Resonant atoms and molecules on the zigzag chain at filling 1

Each site of the infinite zigzag chain (short bonds join i to i + 1, and long bonds i to i + 2) holds any number of atoms a and molecules b, with n = n_a + 2n_b. A site has 2 short bonds and 2 long bonds.
H = −Σ_short K_ij − ½ Σ_long K_ij + Σ u_i, with K_ij = a_i†a_j + ½b_i†b_j + h.c. and u = 2n(n − 1) + 4n_b − (b†a² + h.c.).
Bound e, the lowest energy per site at mean density ⟨n⟩ = 1.

Bounds and percentage ranges are rounded outwards (lower ends down, upper ends up). Gaps and other percentages come from the printed numbers.

Anderson's bound writes H as a sum of overlapping cluster Hamiltonians h, each at least its lowest level. Single bonds need no chemical potential here. Each h conserves N = Σ n, so small N can be diagonalized (levels at or near the minimum are rounded down, to certified floors). For the tail of large N, h is bounded by a sum of one-site floors, since ±K_ij ≤ n_i + n_j, and b†a² + h.c. ≤ 4n_b + ¼n_a(n_a − 1) gives u ≥ −(7/4)n + (7/4)n².
A short bond has h = −K₁₂ + (1/3)(u₁ + u₂). On |b, 0⟩, |a, a⟩, |a², 0⟩ (symmetrized) it is [13/6, 0, −(1/3)√2; 0, 0, −2; −(1/3)√2, −2, 4/3]. For N = 0…4 the lowest levels are 0, −1, −1.4627, −1.319, −0.568. For whole n the floor is (7/12)n² − (19/12)n ≥ n − 17/6 on each end, so h ≥ N − 17/3, which is at least −0.6667 from N = 5 on.
A long bond has 1/2 times the h of a short bond.
So e ≥ −1.4627 − 0.7314 ≥ −2.195.

For the star of bonds around a site, let h be 0.59u + 0.01n at the centre, plus the mean of 0.29u + 0.24n − K over its 2 short neighbours, plus the mean of 0.12u + 0.18n − 0.5K over its 2 long neighbours. For N = 0…8 the lowest levels are 0, −0.73, −1.102, −1.311, −1.411, −1.4225, −1.348, −1.191, −0.953, and none is below −0.634 from there to N = 11. For whole n the floor is 1.0325n² − 2.5225n ≥ 0.6n − 2.115 on the centre, 0.25375n² − 0.63375n ≥ 0.6n − 1.4525 on each of 2 tips and 0.105n² − 0.265n ≥ 0.6n − 1.78 on each of 2 tips, so h ≥ 0.6N − 8.58, which is at least −1.38 from N = 12 on. The stars add up to H with u replaced by u + 0.43n, so e ≥ −0.43 − 1.4225 ≥ −1.853.

Trial states bound e from above. The best Gutzwiller product of one-site states that was found has probabilities P(0), P(1), … ≈ 0.244, 0.536, 0.197, 0.022, 0.001, <0.001, … with |⟨a⟩| = 0.94 and |⟨b⟩| = 0.06. From its unrounded amplitudes, on-site energy 0.997 and hopping −2.649 give e ≤ −1.652. Products of clusters of 2 sites, holding 1/2 of the short bonds, give −1.673. Matrix-product states of bond dimension 2, 4, 8 and 12 give −1.742, −1.759, −1.760 and −1.760.

In the table, a cluster's bonds first have equal weights within a class, each with its share of its ends. Then each u, n and bond gets its own weight. The chemical potential is optimized for every entry. Sectors up to the listed N are certified one by one, on symmetric states, which hold the lowest level by Perron–Frobenius. A star's rim is the bonds among its tips. Gaps from the reweighted bounds to −1.760 are relative to T = 2.68, the size of the hopping energy in the matrix-product state.
clusters | sites | N ≤ | states in the largest sector | e ≥ (equal) | e ≥ (reweighted) | gap | seconds
bonds | 2, 2 | 18 | 195 | −2.194 | −2.194 | 16% | 0.3
pairs of adjacent bonds of one class | 3, 3 | 8 | 158 | −2.003 | −1.994 | 8.7% | 0.2
triangles | 3 | 8 | 158 | −1.993 | −1.993 | 8.7% | 0.09
two triangles on one bond | 4 | 10 | 1456 | −1.905 | −1.901 | 5.3% | 0.3
stars | 5 | 13 | 13508 | −1.858 | −1.853 | 3.5% | 2
stars with their rims | 5 | 13 | 22974 | −1.862 | −1.852 | 3.4% | 4

Once averaged over the lattice's symmetries, a state has the same ⟨n⟩, ⟨u⟩ and ⟨K⟩ throughout each class, and reweighting exploits that. The optimum of the equally weighted stars with their rims has these uncertified averages:
part | averages | its best share of the class's u or K
α: 1 site of degree 4 | ⟨n⟩ = 1.00, ⟨u⟩ = 0.894 | 0.51
β: 2 sites of degree 3 | ⟨n⟩ = 1.00, ⟨u⟩ = 0.875 | 0.34
γ: 2 sites of degree 2 | ⟨n⟩ = 1.00, ⟨u⟩ = 0.813 | 0.15
2 short bonds α–β | ⟨K⟩ = 1.82 | 0.87
2 long bonds α–γ | ⟨K⟩ = 1.79 | 0.92
1 long bond β–β | ⟨K⟩ = 1.78 | 0.08
2 short bonds β–γ | ⟨K⟩ = 1.84 | 0.13
After reweighting, ⟨u⟩ = 0.873 on sites, ⟨K⟩ = 1.83 on short bonds and ⟨K⟩ = 1.80 on long bonds. Leaving the weights of n, of u or of the bonds unoptimized gives −1.852, −1.861 or −1.860. With all weights free, also making equivalent sites agree on every P(n) up to n = 4 gives −1.851. At the reweighted optimum (−1.852) the 5-site cluster has N = 5, and P(n) ≈ 0.222, 0.571, 0.193, 0.014, <0.001, … on a site of degree 4, against 0.229, 0.559, 0.195, 0.017, <0.001, … in the matrix-product state. Thus −1.851 ≤ e ≤ −1.760, and the Gutzwiller bound is too high by 4.0% to 7.5% of T.

With the hopping scaled by s, using reweighted two triangles on one bond:
s | e ≥ | Gutzwiller e ≤
1/4 | −0.145 | −0.014
1/2 | −0.612 | −0.422
3/4 | −1.230 | −1.007
5/4 | −2.597 | −2.326
3/2 | −3.306 | −3.018
2 | −4.750 | −4.434
As e is concave in s, the true hopping energy at s = 1 is at least (−4.75 + 1.76)/1 = −2.99 and at most (−1.76 + 0.612)/0.5 = −2.296.